Bounds on Li₂H⁵⁺ (isosceles triangle with apex angle 120°, R = 2 bohr) carried over from other molecules

Two electrons move in the continuum around fixed nuclei: Li(1) and H are each a distance R from Li(2), at an angle of 120°, where R = 2. In atomic units Ĥ = h₁ + h₂ + 1/r₁₂, with h = −∇²/2 − 3/r_Li(1) − 3/r_Li(2) − 1/r_H. Energies omit the nuclear repulsion, 3/2 + 9/2 + 3/3.464 ≈ 6.866. The point group is Cs, with Li(1) at (1.31, 0, 0), Li(2) at (−0.65, −0.38, 0) and H at (−1.96, 1.13, 0). How well do certified results for other charges and sizes bound the energy E of its lowest singlet and triplet, with no new integral?

Bounds are rounded outwards (lower ones down, upper ones up), with L/κ and its weighted sum rounded down and the cost of missing charge up. Percentages come from the printed numbers.

Let another molecule have the certified lower bound L, and fit on some of these centres when enlarged κ times. Scaling gives κT − ΣZ/r + 1/r₁₂ ≥ L/κ with its charges Z, where T is the kinetic energy. From a library of solved molecules of comparable charge and size, a linear program picks some, with weights w that use no more repulsion than Ĥ has (Σw ≤ 1), and leave a share t = 1 − Σwκ ≥ 0 of T. If charges totalling z are missing once w is rounded down, they and tT are bounded like a hydrogenic atom, which costs z²/t for singlets and 5z²/(8t) for triplets. Then E is at least Σ wL/κ less that cost. Each row names a molecule, its charges and the centres that it is put on, and κ is the first two centres' distance here over that in the molecule (rounded up if irrational).

singlets of diatomics | L | κ | Z at Li(1) | Z at Li(2) | Z at H | L/κ | w
Li₂⁴⁺ (3, 3) on Li(1), Li(2) | −11.539 | 2/2 = 1 | 3 | 3 | 0 | −11.539 | 0.205
Li₂⁴⁺ (3, 3) on Li(1), Li(2) | −10.670 | 2/3 = 2/3 | 3 | 3 | 0 | −16.005 | 0.482
Be₂⁶⁺ (4, 4) on Li(1), H | −18.805 | 3.464102/2.5 ≈ 1.38565 | 4 | 0 | 4 | −13.572 | 0.125
B₂⁸⁺ (5, 5) on Li(1), Li(2) | −32.327 | 2/1.25 = 1.6 | 5 | 5 | 0 | −20.205 | 0.087
B₂⁸⁺ (5, 5) on Li(2), H | −32.327 | 2/1.25 = 1.6 | 0 | 5 | 5 | −20.205 | 0.1
weighted sum |  | 95879/96000 | 2.996 | 2.996 | 1 | −15.5548 | 0.999

With z = 0.004 + 0.004 and t = 121/96000, E ≥ −15.5548 − 0.0508 = −15.6056.

singlets of up to three centres | L | κ | Z at Li(1) | Z at Li(2) | Z at H | L/κ | w
He₂H³⁺ (2, 2, 1) on Li(1), Li(2), H | −5.874 | 2/2.5 = 0.8 | 2 | 2 | 1 | −7.343 | 5/17
Li₃⁷⁺ (3, 3, 3) on Li(1), Li(2), H | −16.065 | 2/1.5 = 4/3 | 3 | 3 | 3 | −12.049 | 4/17
Li₂⁴⁺ (3, 3) on Li(1), Li(2) | −10.670 | 2/3 = 2/3 | 3 | 3 | 0 | −16.005 | 11/34
B₂⁸⁺ (5, 5) on Li(1), Li(2) | −32.327 | 2/1.25 = 1.6 | 5 | 5 | 0 | −20.205 | 5/34
weighted sum |  | 1 | 3 | 3 | 1 | −13.1442 | 1

No charge is missing, so E ≥ −13.1442. From above, the library's best singlet trial function for this shape, that of He₂H³⁺ (2, 2, 1) on Li(1), Li(2), H, with κ = 0.8, has T ≤ 3.768, 1/r₁₂ ≤ 0.449 and Σ1/r ≥ 2.317 at Li(1), 2.405 at Li(2) and 0.644 at H, so E ≤ 3.768/0.8² + (0.449 − 3·2.317 − 3·2.405 − 0.644)/0.8 ≤ −12.063.

triplets of diatomics | L | κ | Z at Li(1) | Z at Li(2) | Z at H | L/κ | w
Li₂⁴⁺ (3, 3) on Li(1), Li(2) | −10.670 | 2/3 = 2/3 | 3 | 3 | 0 | −16.005 | 0.249
BeLi⁵⁺ (4, 3) on Li(2), Li(1) | −15.518 | 2/2 = 1 | 3 | 4 | 0 | −15.518 | 0.49
BeLi⁵⁺ (4, 3) on Li(2), H | −15.518 | 2/2 = 1 | 0 | 4 | 3 | −15.518 | 0.072
Be₂⁶⁺ (4, 4) on Li(1), H | −18.805 | 3.464102/2.5 ≈ 1.38565 | 4 | 0 | 4 | −13.572 | 0.157
B₂⁸⁺ (5, 5) on Li(1), H | −29.508 | 3.464102/2 ≈ 1.73206 | 5 | 0 | 5 | −17.037 | 0.03
weighted sum |  | 0.99750885 | 2.995 | 2.995 | 0.994 | −15.3483 | 0.998

With z = 0.005 + 0.005 + 0.006 and t = 0.00249115, E ≥ −15.3483 − 0.0643 = −15.4126.

triplets of up to three centres | L | κ | Z at Li(1) | Z at Li(2) | Z at H | L/κ | w
LiHe₂⁵⁺ (3, 2, 2) on Li(1), Li(2), H | −10.130 | 2/2 = 1 | 3 | 2 | 2 | −10.130 | 0.5
BeLi⁵⁺ (4, 3) on Li(2), Li(1) | −15.518 | 2/2 = 1 | 3 | 4 | 0 | −15.518 | 0.5
weighted sum |  | 1 | 3 | 3 | 1 | −12.8240 | 1

No charge is missing, so E ≥ −12.8240. From above, the library's best triplet trial function for this shape, that of He₂H³⁺ (2, 2, 1) on Li(1), Li(2), H, with κ = 0.8, has T ≤ 4.052, 1/r₁₂ ≤ 0.404 and Σ1/r ≥ 2.408 at Li(1), 2.413 at Li(2) and 0.640 at H, so E ≤ 4.052/0.8² + (0.404 − 3·2.408 − 3·2.413 − 0.640)/0.8 ≤ −12.042.

Solving this system directly shows the losses. In brackets is each bound's distance from the direct upper bound, relative to the ionization energy (the ion's ground energy, from a separate trial function, less this level's upper bound: −6.545 + 12.328 = 5.783 for ¹A′, −6.545 + 12.296 = 5.751 for ³A′):

spin | direct enclosure | direct, without electron repulsion | carried lower bounds | carried upper bound
singlet | [−12.3281075, −12.3280233] | −13.120 (14%) | −15.6056 (57%), −13.1442 (14%) | −12.063 (4.6%)
triplet | [−12.2967382, −12.2967259] | −12.845 (9.5%) | −15.4126 (54%), −12.8240 (9.2%) | −12.042 (4.4%)